A wire network of seven cells at flux 1/10 per square

1 2 3 ·
4 4 5 6
4 5 5 7
4 5 5 ·

Equal digits mark the unit squares of one cell, and thin wires follow the cells' outlines. With f = 1/10 flux quanta per square, bound the lowest eigenvalue λ of (−i d/ds − a)², where a is the vector potential along a wire and junctions are Kirchhoff. In a superconductor, λ sets the Little–Parks shift of Tc.

Bounds are rounded outwards (lower ones down, upper ones up). Percentages come from the printed bounds.

From the picture's lower left corner, the junctions are at A(1, 4), B(2, 4), C(0, 3), D(1, 3), E(2, 3), F(3, 3), G(3, 2), H(4, 2), I(3, 1), J(1, 0). A ring of length P whose flux is δ from an integer costs at least (2πδ/P)². Share out each wire's kinetic energy among rings:

cells enclosed | wires | P | flux | level | share | share×level ≥
1 | AC AD CD | 4 | 1/10 | π²/400 | 1/10 | 0.0024
3 | BE BF EF | 4 | 1/10 | π²/400 | 1/10 | 0.0024
6 | FG FH GH | 4 | 1/10 | π²/400 | 3/10 | 0.0074
7 | GH GI HI | 4 | 1/10 | π²/400 | 3/10 | 0.0074
1, 2 | AB AC BE CD DE | 6 | 1/5 | π²/225 | 1/5 | 0.0087
1, 4 | AC AD CJ DE EJ | 12 | 1/2 | π²/144 | 1/5 | 0.0137
2, 3 | AB AD BF DE EF | 6 | 1/5 | π²/225 | 1/10 | 0.0043
2, 4 | AB AD BE CD CJ EJ | 12 | 1/2 | π²/144 | 1/5 | 0.0137
3, 5 | BE BF EJ FG GI IJ | 12 | 3/5 | π²/225 | 1/5 | 0.0087
5, 6 | EF EJ FH GH GI IJ | 12 | 3/5 | π²/225 | 1/5 | 0.0087
5, 7 | EF EJ FG GH HI IJ | 12 | 3/5 | π²/225 | 1/5 | 0.0087
6, 7 | FG FH GI HI | 6 | 1/5 | π²/225 | 1/5 | 0.0087
1, 2, 3 | AB AC BF CD DE EF | 8 | 3/10 | 9π²/1600 | 1/5 | 0.0111
1, 2, 3, 4, 5, 6, 7 | AB AC BF CJ FH HI IJ | 16 | 7/5 | π²/400 | 3/10 | 0.0074

No wire's shares may exceed 1 in all, and each wire collects share×level from every ring through it. The phase θ is for later.

wire | cells beside it | ℓ | θ = 2πf∫x dy | share used | cost per probability
AB | 2 | 1 | 0 | 1 | 0.0087 + 0.0043 + 0.0137 + 0.0111 + 0.0074 = 0.0452
AC | 1 | 2 | 0 | 1 | 0.0024 + 0.0087 + 0.0137 + 0.0111 + 0.0074 = 0.0433
AD | 1, 2 | 1 | −π/5 | 3/5 | 0.0024 + 0.0137 + 0.0043 + 0.0137 = 0.0341
BE | 2, 3 | 1 | −2π/5 | 7/10 | 0.0024 + 0.0087 + 0.0137 + 0.0087 = 0.0335
BF | 3 | 2 | −3π/5 | 9/10 | 0.0024 + 0.0043 + 0.0087 + 0.0111 + 0.0074 = 0.0339
CD | 1, 4 | 1 | 0 | 7/10 | 0.0024 + 0.0087 + 0.0137 + 0.0111 = 0.0359
CJ | 4 | 4 | 0 | 7/10 | 0.0137 + 0.0137 + 0.0074 = 0.0348
DE | 2, 4 | 1 | 0 | 7/10 | 0.0087 + 0.0137 + 0.0043 + 0.0111 = 0.0378
EF | 3, 5 | 1 | 0 | 4/5 | 0.0024 + 0.0043 + 0.0087 + 0.0087 + 0.0111 = 0.0352
EJ | 4, 5 | 4 | −4π/5 | 1 | 0.0137 + 0.0137 + 0.0087 + 0.0087 + 0.0087 = 0.0535
FG | 5, 6 | 1 | −3π/5 | 9/10 | 0.0074 + 0.0087 + 0.0087 + 0.0087 = 0.0335
FH | 6 | 2 | −4π/5 | 1 | 0.0074 + 0.0087 + 0.0087 + 0.0074 = 0.0322
GH | 6, 7 | 1 | 0 | 1 | 0.0074 + 0.0074 + 0.0087 + 0.0087 = 0.0322
GI | 5, 7 | 1 | −3π/5 | 9/10 | 0.0074 + 0.0087 + 0.0087 + 0.0087 = 0.0335
HI | 7 | 2 | −4π/5 | 1 | 0.0074 + 0.0087 + 0.0087 + 0.0074 = 0.0322
IJ | 5 | 3 | −3π/5 | 9/10 | 0.0087 + 0.0087 + 0.0087 + 0.0074 = 0.0335

The cheapest wire bounds the whole, so λ ≥ 0.0322, set by FH, GH and HI. From above, London's trial state has constant modulus. If its phase winds (0, 0, 0, 0, 1, 0, 0) times around the cells, its loop currents 2πj obey Kirchhoff's equations, with lengths as resistances and winding − flux as the source:

4j₁ − j₂ − j₄ = −1/10
−j₁ + 4j₂ − j₃ − j₄ = −1/10
−j₂ + 4j₃ − j₅ = −1/10
−j₁ − j₂ + 10j₄ − 4j₅ = −2/5
−j₃ − 4j₄ + 10j₅ − j₆ − j₇ = 1 − 1/2
−j₅ + 4j₆ − j₇ = −1/10
−j₅ − j₆ + 4j₇ = −1/10

Thus j ≈ (−0.0489, −0.0553, −0.0324, −0.0401, 0.0258, −0.0247, −0.0247), and Σj×(right side) ≈ 0.04754. Times 4π², over the total length 28, this gives λ ≤ 0.06703. The windings (0, 0, 0, 1, 0, 0, 0) give the next-lowest value, 0.09374.

Solving on each wire gives an exact count. The levels below k² number Σ⌊kℓ/π⌋ plus the negative pivots of the Hermitian matrix with diagonal Σ cot kℓ and off-diagonals −Σexp(iθ)/sin kℓ.

Here every kℓ is below π, so only the pivots count.

k | pivots, A to J | count
0.2433 | 9.95, 8.22, 6.04, 5.74, 6.12, 6.52, 9.45, 4.12, 1.06, 0.0077 | 0
0.2434 | 9.94, 8.21, 6.04, 5.74, 6.12, 6.52, 9.44, 4.12, 1.05, −0.00026 | 1

The count gives 0.059194 ≤ λ ≤ 0.059244. The rings reach 54% of that upper bound, and London's exceeds it by 13%.

The three methods at this and other fields:

flux f | rings' bound, best shares | λ | London's bound | windings
1/12 | 0.0302 | 0.0514 to 0.0515 | 0.0621 | (0, 0, 0, 0, 1, 0, 0)
1/10 | 0.0337 | 0.059194 to 0.059244 | 0.0671 | (0, 0, 0, 0, 1, 0, 0)
1/6 | 0.0343 | 0.0669 to 0.0670 | 0.0785 | (0, 0, 0, 1, 1, 0, 0)
1/4 | 0.0594 | 0.104 to 0.105 | 0.198 | (0, 0, 0, 1, 2, 0, 0)
1/3 | 0.0331 | 0.117 to 0.118 | 0.293 | (0, 1, 0, 1, 2, 0, 0)
5/12 | 0.0517 | 0.119 to 0.120 | 0.348 | (0, 1, 0, 2, 2, 0, 1)
1/2 | 0.0685 | 0.115 to 0.116 | 0.371 | (0, 1, 0, 2, 3, 0, 1)